Consistent marginals for the spin-1 Heisenberg J₁–J₂ chain with biquadratic exchange

Each site n ∈ ℤ has a spin Sₙ of length 1 (ħ = 1), and

H = Σₙ [Sₙ·Sₙ₊₁ + Sₙ·Sₙ₊₂ − 0.5 [(Sₙ·Sₙ₊₁)² + (Sₙ·Sₙ₊₂)²]].

Bound the ground-state energy per site, e, by requiring a cluster's density matrix to look translation invariant.

Gaps and percentages come from the printed, rounded numbers, unless stated otherwise.

On S₁…S₅, sharing each term equally among its copies gives

K = (1/4) (S₁·S₂ + S₂·S₃ + S₃·S₄ + S₄·S₅) + (1/3) (S₁·S₃ + S₂·S₄ + S₃·S₅) − (1/8) [(S₁·S₂)² + (S₂·S₃)² + (S₃·S₄)² + (S₄·S₅)²] − (1/6) [(S₁·S₃)² + (S₂·S₄)² + (S₃·S₅)²],

whose translates add up to H. The lowest sectors of K begin at −3.554 for total spin 0 (6 multiplets), −4.0994 for 1 (15) and −3.106 for 2 (15). So e ≥ −4.100 (bounds are verified and rounded outwards). Averaged over translations, the true state has the same reduced density matrix (marginal) on S₁…S₄ and S₂…S₅, and minimizing ⟨K⟩ under that condition raises the bound to −3.759. To see what matters, each row below requires one more operator to have the same mean on all its copies in the cluster. Each was picked for its gain and simplicity, from up to 13 tried at that step.

operator | copies' means in the previous optimal density matrix | e ≥ | part of the full gain so far | lost if only this row is dropped (from unrounded values)
(Sₙ·Sₙ₊₂)² | 2.81, 3.64, 2.81 | −3.941 | 47% | 22%
Sₙ·Sₙ₊₁ | −0.70, −0.07, −0.07, −0.70 | −3.810 | 85% | 1%
{Sₙ₊₁·Sₙ, Sₙ·Sₙ₊₂} (anticommutator) | −0.34, 0.06, −0.16 | −3.795 | 89% | 2%
(Sₙ·Sₙ₊₁)² | 1.86, 1.84, 1.76, 1.88 | −3.785 | 92% | 5%
Sₙ·Sₙ₊₂ | −1.24, −1.36, −1.23 | −3.772 | 96% | 4%

The multipliers of these conditions add terms that cancel between translates. Rounded, they give the certificate

K′ = 0.19 S₁·S₂ + 0.38 S₂·S₃ + 0.22 S₃·S₄ + 0.21 S₄·S₅ + 0.34 S₁·S₃ + 0.14 S₂·S₄ + 0.52 S₃·S₅ + 0.02 (S₁·S₂)² − 0.25 (S₂·S₃)² − 0.28 (S₃·S₄)² + 0.01 (S₄·S₅)² − 0.34 (S₁·S₃)² + 0.07 (S₂·S₄)² − 0.23 (S₃·S₅)² − 0.04 {S₂·S₁, S₁·S₃} + 0.03 {S₃·S₂, S₂·S₄} + 0.01 {S₄·S₃, S₃·S₅}.

The lowest sectors of K′ begin at −3.791 for total spin 1, −3.775 for 2 and −3.766 for 3. So e ≥ −3.791. The last row's −3.772 uses the multipliers before rounding, and the full −3.759 uses all the conditions, in separate certificates.

Matrix-product states of bond dimension χ give e ≤ −3.101 (χ = 2), −3.350 (χ = 4), −3.460 (χ = 8), −3.532 (χ = 16) and −3.545 (χ = 32). The best product state found has −2.781, so the correlation energy is about 0.764. The table's three lower bounds impose no condition, equal means for the terms of H, and equal marginals. The gap from the third to −3.545 is given relative to the correlation energy.

cluster | states | no condition | terms of H | marginals | gap | time
S₁S₂S₃ | 27 | −4.725 | −4.725 | −4.725 | 154% | 0.07 s
S₁…S₄ | 81 | −4.885 | −4.725 | −4.725 | 154% | 0.09 s
S₁…S₅ | 243 | −4.100 | −3.777 | −3.759 | 28% | 0.2 s
S₁…S₆ | 729 | −4.165 | −3.754 | −3.738 | 25% | 0.3 s
S₁…S₇ | 2187 | −3.857 | −3.707 | −3.693 | 19% | 4 s

Hence −3.693 ≤ e ≤ −3.545. The lower bound comes from the marginals on S₁…S₇, by a separate certificate that is not printed. On S₁…S₇, operators outside H close 9% of the gap left at −3.707.

uncertified mean | optimum on 5 spins | on 7 | trial state
Sₙ·Sₙ₊₁ | −0.266 | −0.184 | −0.352
Sₙ·Sₙ₊₂ | −1.200 | −1.235 | −0.987
(Sₙ·Sₙ₊₁)² | 1.883 | 1.826 | 2.007
(Sₙ·Sₙ₊₂)² | 2.703 | 2.721 | 2.407
{Sₙ₊₁·Sₙ, Sₙ·Sₙ₊₂} | −0.254 | −0.190 | −0.328

The optimum has entropy 3.12 bits on S₁…S₅ but 3.49 on S₁…S₄, a drop that no translation-invariant state can have. On S₁…S₇ the drop is 1.4 bits.

With coefficient g on O = (Sₙ·Sₙ₊₁)² + (Sₙ·Sₙ₊₂)², equal marginals within S₁…S₆ and freshly optimized trial states with χ ≤ 16 give:

g | e ≥ | e ≤ | product state | gap | ⟨O⟩ at the optimum | in the trial state
−0.25 | −2.628 | −2.465 | −1.948 | 32% | 4.298 | 4.125
−0.5 | −3.738 | −3.532 | −2.781 | 27% | 4.550 | 4.383
−0.75 | −4.893 | −4.645 | −3.627 | 24% | 4.673 | 4.504
−1 | −6.070 | −5.775 | −4.500 | 23% | 4.741 | 4.617
−1.5 | −8.459 | −8.097 | −6.250 | 20% | 4.807 | 4.664